Closed-walk bounds for the Γ-matrix Kitaev model on a bond-depleted square lattice, K = (3, 3, 1)

Spins 3/2, each with five anticommuting Hermitian matrices Γ that square to 1, sit on an infinite square lattice with 1/4 of its bonds removed. Its 2D cell has eight sites (A1, A2, B1, B2, C1, C2, D1, D2), and D2(−1,0) is D2 shifted by (−1,0) cells. Each cell's twelve bonds form three symmetry classes:
class 1, K₁ = 3: A1–C1, A1–C2, A2–C1, A2–C2 (making squares)
class 2, K₂ = 3: B1–D1, B1–D2, B2–D1, B2–D2(−1,0) (making chains)
class 3, K₃ = 1: A1–B1, A1–B2, A2–B1(−1,−1), A2–B2(0,−1) (making chains)
A site uses a different Γ for each of its bonds in H = Σ K ΓᵢΓⱼ. Bound the ground-state energy per site, e, without assuming a flux sector.

Bounds are rounded outwards (lower ones down, upper ones up), and any percentage after “over” down. Gaps come from the printed bounds.

Kitaev's mapping turns H into free Majorana fermions with conserved bond signs uᵢⱼ = −uⱼᵢ = ±1. For the best signs, e = −⟨|ε|⟩/2, averaged over the eigenvalues ε of Mᵢⱼ = iKuᵢⱼ. Row sums show |ε| ≤ 8. The moments μₙ = ⟨εⁿ⟩ count closed walks, and odd loops cancel against their reverses. Let w₁, w₂ be the mean product of iu around these loops, from −1 (π flux) to 1:
w₁: A1–C1–A2–C2, one square a cell
w₂: A1–B1–D1–B2, two squares a cell
With ΣK² = 20 at A1, 20 at B1, 18 at C1 and 18 at D1,
  μ₂ = 19
  μ₄ = 561 + 81w₁ + 18w₂
  μ₆ = 18802 + 4860w₁ + 1566w₂
  μ₈ = 678716 + 232956w₁ + 98064w₂ + 6480v
where −1 ≤ v ≤ 1 averages the four further loops a cell that 8 steps can trace.

Cauchy–Schwarz gives e ≥ −√μ₂/2 ≥ −2.1795. An even polynomial that touches t = |ε| from above at 3 and 5 uses more:
  17775 + 3811t² − 83t⁴ + t⁶ − 15360t = (t − 3)²(t − 5)²(79 + 16t + t²) ≥ 0.
Averaging gives 15360⟨|ε|⟩ ≤ 62423 − 1863w₁ + 72w₂, which is at most 64358, at w₁ = −1 and w₂ = 1. So e ≥ −32179/15360 > −2.0950.

For a trial sector, take u = 1 along each bond as listed, but −1 on A2–C2, B1–D1 and A2–B2(0,−1), repeated in every cell. Then w₁ = −1 and w₂ = −1, and this sector has μ₄ = 462 and μ₆ = 12376. Hölder's inequality gives e ≤ −√(μ₂³/μ₄)/2 ≤ −1.9265, and polynomials under |ε| of degree 8, 12, 16 and 60 give −2.0124, −2.0334, −2.0419 and −2.0526. An uncertified band sum is −2.0536.

Any even polynomial above |ε| on [0, 8] bounds e from below once every loop is given its worst flux. A linear program picks one of each degree, and Sturm's theorem checks it. The last two columns describe the uncertified optimum, and like the gap they use the loop relations.
degree | loop types | e ≥ | with loop relations | relative gap to −2.0526 | touches at t | w₁, w₂
2 | 0 | −2.1795 | −2.1795 | 6.2% | 4.4 | –
4 | 2 | −2.1395 | −2.1395 | 4.2% | 4.1, 8.0 | −1, −1
6 | 2 | −2.0884 | −2.0884 | 1.7% | 2.8, 5.3 | −1, −0.93
8 | 4 | −2.0884 | −2.0821 | 1.4% | 2.5, 5.1, 8.0 | −1, −1
10 | 5 | −2.0678 | −2.0674 | 0.72% | 1.7, 4.4, 5.8 | −1, −0.92
12 | 20 | −2.0670 | −2.0658 | 0.64% | 1.6, 4.3, 5.7, 8.0 | −1, −1
14 | 41 | −2.0654 | −2.0614 | 0.43% | 1.3, 3.8, 5.0, 6.0 | −1, −0.94
16 | 99 | −2.0634 | −2.0606 | 0.39% | 1.2, 3.6, 4.8, 5.9, 8.0 | −1, −0.97
18 | 193 | −2.0628 | −2.0588 | 0.30% | 1.0, 3.1, 4.5, 5.5, 6.1 | −1, −0.96
The 12782 loop relations at degree 18 are among the linear inequalities that follow when two loops' signs fix that of a third.

The best lower bound is the table's entry for degree 18 with loop relations, from a separate polynomial that isn't printed. So −2.0588 ≤ e ≤ −2.0526. At degree 18 with the loop relations, w₁ ≥ −0.93 would force e ≥ −2.0515, so over 96% of those squares have π flux; and w₂ ≥ 0.2 would force e ≥ −2.0525, so over 40% of those squares have π flux. The 0.0062 between the bounds is too wide for this energy argument to fix the sign of w₂.